How strongly is ¹¹⁵In⁺–²⁰Ne bound?

Let ρ = r/(3.4 Å) > 0 be the scaled separation in ¹¹⁵In⁺–²⁰Ne, and u = 1/ρ. At rotational quantum number J, in cm⁻¹,

H = −B d²/dρ² + BJ(J + 1)u² + V, B = 0.08563, V = −279u⁴ + 688u⁶ − 2118u⁸ + 2238u¹⁰ − 846u¹² + 106u¹⁴.

B belongs to the reduced mass 17.03 daltons. V was fitted to counterpoise-corrected CCSD(T) energies in a diffuse triple-zeta basis from 2.8 to 6.4 Å (rms error 0.6% of the depth), so its coefficients are not the true long-range constants. The rounded numbers define H, whose continuum starts at 0.

Bound the lowest energy E at J = 0, and find the highest J at which H has a negative eigenvalue. All claims are about this model, not about experiment.

Bounds, including the tabulated min U and any figure marked "at least" or "at most", are rounded outwards (lower ones down, upper ones up). The percentages below come from the printed numbers.

V is lowest at u = 1.0248 (r = 3.318 Å), so E ≥ −213.85. The harmonic quantum there is 43.67. For any W(u), H = B(−d/dρ + W)(d/dρ + W) + U at J = 0, with U = V − 0.08563(W² + u² dW/du), so E ≥ min U. The wall 106u¹⁴ keeps U bounded below only if W has degree at most 7, with a top coefficient of at most 35.2 in size. With a constant and one power, the bounds and their slack (the distance to the best upper bound below, −192.68335) are:

W | min U | slack/zero-point energy (21.2)
49 − 50u | −210 | 82%
48.9 − 48u² | −206 | 63%
48 − 46u³ | −201.1 | 40%
28 − 25.5u⁴ | −205 | 58%
16 − 13.7u⁵ | −208 | 72%
9 − 7.5u⁶ | −210 | 82%
5 − 4u⁷ | −211 | 86%

The best of these has U ≈ −197.292 + 378.142u³ − 267.183u⁴ + 506.807u⁶ − 2118.000u⁸ + 2238.000u¹⁰ − 846.000u¹² + 106.000u¹⁴, with minima −197.29 at u = 0, −201.02 at u = 1.02 and 320.01 at u = 1.76. Each row below adds the power for which the search found the highest bound (the time is for its last solution alone):

added | W | min U | slack | time
u | 47.54 + 5.7u − 50.4u³ | −200.3 | 36% | 400 ms
u⁷ | −47.52 + 197.6u − 153.43u³ + 6.42u⁷ | −193.38 | 3.3% | 600 ms
u⁵ | 47.26815 − 17.0175u + 64.52153u³ − 121.5783u⁵ + 29.79424u⁷ | −192.6903 | 0.033% | 200 ms
u² | 44.31587 + 36.052245u − 140.059463u² + 181.14u³ − 153.51264u⁵ + 35.05317u⁷ | −192.68384 | 0.0023% | 200 ms

From above, ρ^238 exp(−240.2ρ) has ⟨uⁿ⟩ = 480.4ⁿ(476 − n)!/476!. Its kinetic energy is 10.401 and ⟨V⟩ = −293.141 + 750.418 − 2418.668 + 2698.694 − 1086.503 + 146.243, so E ≤ −192.55. With the same exponential, Ritz's method gives −192.6816 with ρ^237 to ρ^240 and −192.68335 with ρ^235 to ρ^244. The dissociation energy of ¹¹⁵In⁺–²⁰Ne thus lies in [192.68335, 192.68384] cm⁻¹, at least 90.1% of the well's depth. The harmonic level, min V plus half the quantum or −192.015, is too high by at least 0.66.

Rotation unbinds the pair once 0.08563J(J + 1) + U/u² ≥ 0 everywhere. With W = 0, V/u² ≥ −213.961, which rules out J ≥ 50. With W = 20.44637u + 187.58494u² − 624.65853u³ + 1063.65597u⁴ − 969.86462u⁵ + 337.81882u⁶ − 23.00832u⁷,

U/u² ≈ −37.5488 − 688.9817u − 944.3567u² + 15978.7836u³ − 63084.1048u⁴ + 143590.0606u⁵ − 213510.2081u⁶ + 213550.8956u⁷ − 142307.8442u⁸ + 60302.6084u⁹ − 14439.8881u¹⁰ + 1331.1429u¹¹ + 60.6690u¹² ≥ −198.7723,

and 0.08563·48·49 = 201.40176 rules out J ≥ 48. At J = 47, 60 powers of ρ give an energy of at most −5.08. So the last bound rotational level of ¹¹⁵In⁺–²⁰Ne has J = 47.

Gaps and ratios use the printed bounds unless stated. Intermediate decimals and uncertified values are each rounded from full precision, but the harmonic level uses the printed min V and quantum. The final lower bound is that of the W with 6 adjustable terms.